Delsarte–Yudin bounds for 16 particles on a circle with the flat-topped repulsion exp(−(r/1.2)⁸)

N = 16 classical particles lie on the unit circle in ℝ², and r is the chord between two. The energy E sums exp(−(r/1.2)⁸) over all 120 pairs, and E₀ is its minimum. Particles may coincide.

Bounds, including those on the energy's second difference in N, are rounded outwards (lower ones down, upper ones up). Gaps and the slack on the trial come from the printed bounds.

Write exp(−(r/1.2)⁸) as f(t), with t = x·y = 1 − r²/2. For a pair at the angle θ put P_k(t) = cos kθ. By the addition theorem, each structure factor S_k = 1 + (1/8) Σ_pairs P_k(t) is a sum of squares. For h = Σ c_k P_k,
E = 128 c₀ − 8 h(1) + Σ_pairs (f − h) + 8 Σ_(k≥1) c_k S_k,
so E₀ ≥ 128 c₀ − 8 h(1) if h ≤ f and c₁, c₂, … ≥ 0. Numerically f = 0.384 + 0.583 P₁ + 0.194 P₂ − 0.0839 P₃ − 0.114 P₄ − 0.0140 P₅ + 0.0451 P₆ + … The negative P₃ term rules out h = f.

Linear programs find h, and interval arithmetic proves h ≤ f. The dual optimum (uncertified) gives a particle w partners at each contact point t, and its first negative S_k shows the least degree worth trying next.
degree | t (w) with w ≥ 0.01 | f(t) | lower bound | next S_k ≤ −0.002 (k ≤ 30) | seconds
1 | −0.067 (15) | 0.008 | 0.9 | S₂ = −14 | 0.04
2 | −1 (4.1), 0.036 (8), 1 (2.9) | <10⁻¹², 0.04, 1 | 25.382 | S₃ = −1.1 | 0.02
3 | −1 (4), 0 (8), 1 (3) | <10⁻¹², 0.024, 1 | 25.549286 | – | 0.05

The best of 300 descents puts the particles on 4 sites, to within r = 0.02: 4 sites holding 4. Pairs of sites lie at t = −1 (×2), 0 (×4). Its S_k start 0, 0, 0, 16, 0, 0. Its verified energy gives 25.549286 ≤ E₀ ≤ 25.549287. Random positions average 46.14, so the correlation energy (the amount that the upper bound saves) is 20.59. Relative to the correlation energy, the gap is 120% at degree 1, 0.81% at 2 and under 0.0001% at 3.

A short certificate is exactly
h = 0.26209 + 0.4651 P₁ + 0.2379 P₂ + 0.0349 P₃,
with h ≤ f proved on 19 subintervals. It has h(1) = 0.99999 against f(1) = 1, so E₀ ≥ 25.54760. Its slack on the trial is 0.00169. From unrounded values, the S_k supply under 0.1% of that. The table shares out the rest, assigning the trial's pairs to the nearest local minimum of f − h.
t | P₁, P₂, P₃ | f | h | pairs | share of slack
−1 | −1, 1, −1 | <10⁻¹² | −0.00001 | 32 | 19.0%
3×10⁻⁵ | 3×10⁻⁵, −1, −9×10⁻⁵ | 0.02422 | 0.02420 | 64 | 66.8%
1 | 1, 1, 1 | 1.00000 | 0.99999 | 24 | 14.2%

The same h gives E₀ ≥ 0.131045N² − 0.499995N for every N.
N | lower | trial's sites × occupancy | upper
14 | 18.684 | 2×4 + 2×3 | 19.156
15 | 21.985 | 3×4 + 1×3 | 22.339
16 | 25.54760 | 4×4 | 25.549287
17 | 29.372 | 1×5 + 3×4 | 29.730
18 | 33.458 | 2×5 + 2×4 | 33.931
With the best bounds for 16, this puts E₀(17) − 2E₀(16) + E₀(15) between 0.25 and 0.98.

Must particles come close? If all pairs have r ≥ r₀, h ≤ f is only needed there, and degree 30 gives E ≥ 25.5903 for r₀ = 0.02. That exceeds the upper bound, so every ground state has a pair with r < 0.02.